Two-electron density-matrix bounds for triplet HOP with O–H at 1.6 Å, (8e, 7o)

The model geometry, chosen for the triplet, is Cs, with these bond lengths in Å: P–O 1.65; O–H 0.97. Angle: H–O–P 114°. From there O–H is set to 1.6 Å, the pieces moving rigidly. H is the Coulomb Hamiltonian of 8 electrons in the 7 natural orbitals of a ³A″ CASSCF/cc-pVDZ solution, with 8 inner orbitals (7 a′, 1 a″) kept full. This finite model is defined by its integrals in double precision, and its lower bounds say nothing about the continuum.

Orbitals (Cs labels; main atomic weights):
1 (a″): π(P–O); O 2p 85%, P 3p 14%
2 (a′): σ(P–O); O 2p 68%, P 3p 28%
3 (a′): σ(O–H); O 2p 63%, H 1s 20%
4 (a″): π*(P–O); P 3p 86%, O 2p 14%
5 (a′): nonbonding; P 3p 53%, H 1s 44%
6 (a′): σ*(O–H); O 2p 36%, H 1s 32%, P 3p 30%
7 (a′): σ*(P–O); P 3p 54%, O 2p 20%, non-valence 12%

The determinant Φ with occupations |2221100⟩ and unpaired spins up lies at −416.0022 hartree. E is H's lowest triplet eigenvalue, in millihartree (mEh) from there, and −E will be called the correlation energy. How closely does each positivity condition bound E, and what does it forbid?

Energy bounds are rounded outwards (lower ones down, upper ones up). The gaps and percentages that follow come from the printed numbers, and are rounded down where marked ≥.

⟨H⟩ is linear in the one- and two-electron density matrices (the moments), so its minimum under conditions that every state obeys is a lower bound, here certified in interval arithmetic. The minimizing moments are called the optimum. With annihilators a, occupations n = a†a and their total N, ⟨B†B⟩ ≥ 0 for any linear combination B of monomials aa (D), a†a† (Q) or a†a (G). For aaa (T1) or a†aa (T2), the three-electron terms cancel in ⟨B†B + BB†⟩ ≥ 0. With S_z = S = 1, the sum rules are ⟨X(N↑ − 5)⟩ = ⟨X(N↓ − 3)⟩ = ⟨XS₊⟩ = 0 for X = 1 or a†a. They fix 10 ↑↑, 15 ↑↓ and 3 ↓↓ electron pairs, and 1, 8 and 6 hole pairs. The 923 distinct moments fill blocks of these sizes.
operators | A′ | A″
D, Q, ΔS_z = 0 | 29 | 20
D, Q, ΔS_z = ±1 | 11 | 10
G, ΔS_z = 0 | 58 | 40
G, ΔS_z = ±1 | 29 | 20
T1, ΔS_z = ±1/2 | 75 | 72
T1, ΔS_z = ±3/2 | 15 | 20
T2, ΔS_z = ±1/2 | 260 | 230
T2, ΔS_z = ±3/2 | 75 | 72

H couples Φ by V = 103 mEh to a function with occupations |2211110⟩ that lies Δ = 372 above it, so those two alone reach about Δ/2 − √(V² + Δ²/4) = −27. Full CI (298 ³A″ functions) gives a state Ψ with the leading weights |2221100⟩ 0.862, |2211110⟩ 0.060, |2201120⟩ 0.033, |2111111⟩ 0.0098, |1212110⟩ 0.0076, |2021102⟩ 0.0072 and occupations 1.979, 1.963, 1.846, 1.020, 0.994, 0.162, 0.037. Ψ proves E ≤ −122.278 and is numerically exact, so a lower bound's gap to that is its own slack. Among cheaper upper bounds, CISD (93 functions) gives −114.3, CISDT (218 functions) gives −118.3 and CISDTQ (289 functions) gives −122.06, with excitations counted by orbital occupations.

In the ladder, Pauli caps each spin orbital at one electron. An eigenvalue is the least value of a condition's mean square over B with coefficients of norm 1, and the last column has those below −10⁻⁵ of the next two conditions, at each optimum.
conditions | E ≥ | gap | gap over −E | seconds | eigenvalues
D | −3189 | 3066.722 | 2508% | 0.8 | Q −3.0, G −12
D+Pauli | −2858 | 2735.722 | 2237% | 0.3 | Q −1.0, G −5.2
DQ | −627 | 504.722 | 413% | 0.5 | G −1.0, T1 −0.34
DG | −134.91 | 12.632 | 10% | 0.8 | Q −0.067, T1 −0.061
DQG | −128.92 | 6.642 | 5.4% | 1.2 | T1 −0.0057, T2 −0.0094
DQG+T1 | −125.67 | 3.392 | 2.8% | 2.3 | T2 −0.0035
DQG+T2 | −122.819 | 0.541 | 0.44% | 11 | T1 −0.00004
DQG+T1+T2 | −122.817 | 0.539 | 0.44% | 14 | –

D alone lets orbital 4 [π*(P–O)] hold 3.22 electrons, and Pauli closes 11% of the D gap.

The D+Pauli optimum violates Q, for example on orbital 4 [π*(P–O)]. For B = a†₄↑a†₄↓, B†B = (1−n₄↑)(1−n₄↓) = 1 − n₄↑ − n₄↓ + n₄↑n₄↓ has the rounded mean 0.000 in Ψ, but −0.665 in that optimum. In all, Q closes 82% of the D+Pauli gap. Imposing this inequality alone gives E ≥ −2828, or 1.3% of the gain from Q.

The DQ optimum violates G, for example on orbitals 6 [σ*(O–H)] and 7 [σ*(P–O)]. For B = a†₆↑a₇↓, B†B = (1−n₆↑)n₇↓ = n₇↓ − n₆↑n₇↓ has the mean 0.011 in Ψ, but −0.115 in that optimum. In all, G closes 99% of the DQ gap. Imposing this inequality alone gives E ≥ −625, or 0.4% of the gain from G. All of G on these 2 orbitals gives E ≥ −624, or 0.6% of that gain.

The DG optimum violates Q, for example on orbitals 4 [π*(P–O)] and 5 [nonbonding]. For B = a†₄↑a†₅↑, B†B = (1−n₄↑)(1−n₅↑) = 1 − n₄↑ − n₅↑ + n₄↑n₅↑ has the rounded mean 0.000 in Ψ, but −0.011 in that optimum. In all, Q closes 47% of the DG gap. Imposing this inequality alone gives E ≥ −134.66, or 4.2% of the gain from Q. All of Q on these 2 orbitals gives E ≥ −134.66, or 4.2% of that gain.

The DQG optimum violates T1, for example on orbitals 2 [σ(P–O)], 3 [σ(O–H)] and 7 [σ*(P–O)]. For B = a₇↑a₃↓a₂↑ (braces are anticommutators), {B†, B} = n₂↑n₃↓n₇↑ + (1−n₂↑)(1−n₃↓)(1−n₇↑) = 1 − n₂↑ − n₃↓ − n₇↑ + n₂↑n₃↓ + n₂↑n₇↑ + n₃↓n₇↑ has the mean 0.0016 in Ψ, but −0.0017 in that optimum. In all, T1 closes 49% of the DQG gap. Imposing this inequality alone gives E ≥ −128.89, or 0.9% of the gain from T1. All of T1 on these 3 orbitals gives E ≥ −128.74, or 5.5% of that gain.

The DQG optimum violates T2, for example on orbitals 2 [σ(P–O)], 6 [σ*(O–H)] and 7 [σ*(P–O)]. For B = a†₆↓a₇↑a₂↑, {B†, B} = n₂↑(1−n₆↓)n₇↑ + (1−n₂↑)n₆↓(1−n₇↑) = n₆↓ − n₂↑n₆↓ + n₂↑n₇↑ − n₆↓n₇↑ has the mean 0.0011 in Ψ, but −0.0018 in that optimum. In all, T2 closes 92% of the DQG gap. Imposing this inequality alone gives E ≥ −128.88, or 0.7% of the gain from T2. All of T2 on these 3 orbitals gives E ≥ −128.69, or 3.8% of that gain.

The DQG+T1 optimum violates T2, for example on orbitals 1 [π(P–O)], 2 [σ(P–O)], 3 [σ(O–H)], 4 [π*(P–O)] and 6 [σ*(O–H)]. Take B₁ = a†₄↑a₆↓a₄↓, B₂ = a†₄↑a₆↓a₁↓, B₃ = a†₄↑a₃↓a₁↓ and B₄ = a†₄↑a₂↓a₁↓.
rounded mean of | Ψ | DQG+T1
{B₁†, B₁} = (1−n₄↑)n₄↓n₆↓ + n₄↑(1−n₄↓)(1−n₆↓) = n₄↑ − n₄↑n₄↓ − n₄↑n₆↓ + n₄↓n₆↓ | 0.929340 | 0.923110
{B₂†, B₂} = n₁↓(1−n₄↑)n₆↓ + (1−n₁↓)n₄↑(1−n₆↓) | 0.015761 | 0.019749
{B₃†, B₃} = n₁↓n₃↓(1−n₄↑) + (1−n₁↓)(1−n₃↓)n₄↑ | 0.004121 | 0.003693
{B₄†, B₄} = n₁↓n₂↓(1−n₄↑) + (1−n₁↓)(1−n₂↓)n₄↑ | 0.002697 | 0.003099
{B₁†, B₂} = [(1−n₄↑)n₆↓ − n₄↑(1−n₆↓)]a†₄↓a₁↓ = −(n₄↑ − n₆↓)a†₄↓a₁↓ | −0.000014 | 0.005564
{B₁†, B₃} = [(1−n₄↑) + n₄↑]a†₄↓a†₆↓a₃↓a₁↓ = a†₄↓a†₆↓a₃↓a₁↓ | 0.041158 | 0.047850
{B₁†, B₄} = [(1−n₄↑) + n₄↑]a†₄↓a†₆↓a₂↓a₁↓ = a†₄↓a†₆↓a₂↓a₁↓ | 0.004068 | 0.004052
{B₂†, B₃} = [n₁↓(1−n₄↑) − (1−n₁↓)n₄↑]a†₆↓a₃↓ = (n₁↓ − n₄↑)a†₆↓a₃↓ | 0.004297 | 0.005009
{B₂†, B₄} = [n₁↓(1−n₄↑) − (1−n₁↓)n₄↑]a†₆↓a₂↓ = (n₁↓ − n₄↑)a†₆↓a₂↓ | 0.000072 | 0.000512
{B₃†, B₄} = [n₁↓(1−n₄↑) − (1−n₁↓)n₄↑]a†₃↓a₂↓ = (n₁↓ − n₄↑)a†₃↓a₂↓ | 0.000116 | −0.000303
For B = B₁ + 5B₂ − 19B₃ − 4B₄, the last column gives ⟨B†B + BB†⟩ = 0.923110 + 25×0.019749 + 361×0.003693 + 16×0.003099 + 10×0.005564 − 38×0.047850 − 8×0.004052 − 190×0.005009 − 40×0.000512 − 152×0.000303 = −0.013730, against 0.455832 in Ψ. In all, T2 closes 84% of the DQG+T1 gap. Imposing this 4×4 block alone gains next to nothing. All of T2 on these 5 orbitals gains next to nothing.

The optima's moments, here and above, are uncertified. In this selection, n with no arrow counts both spins, and S is an orbital's spin.
rounded mean of | Ψ | DQG+T1+T2 | DQG+T1 | DQG | DQ
n₁ | 1.979 | 1.978 | 1.973 | 1.969 | 1.553
n₂ | 1.963 | 1.962 | 1.959 | 1.957 | 1.653
n₃ | 1.846 | 1.846 | 1.843 | 1.841 | 1.621
n₄ | 1.020 | 1.020 | 1.022 | 1.022 | 0.922
n₅ | 0.994 | 0.994 | 0.993 | 0.993 | 1.144
n₆ | 0.162 | 0.162 | 0.169 | 0.176 | 0.728
n₇ | 0.037 | 0.038 | 0.040 | 0.042 | 0.378
a†₆↑a†₆↓a₃↓a₃↑ | −0.172 | −0.171 | −0.173 | −0.177 | −0.161
a†₇↑a†₇↓a₂↓a₂↑ | −0.092 | −0.094 | −0.097 | −0.103 | −0.256
a†₆↑a†₆↓a₁↓a₁↑ | −0.018 | −0.018 | −0.017 | −0.023 | 0.013
S₄·S₅ | 0.226 | 0.225 | 0.223 | 0.220 | 0.075
S₃·S₅ | −0.033 | −0.032 | −0.033 | −0.035 | −0.056

So −122.817 ≤ E ≤ −122.278. CISD provably holds at least 114.3/128.92 ≥ 88.6% of the correlation energy by DQG, and 114.3/122.817 ≥ 93.0% by DQG+T1+T2.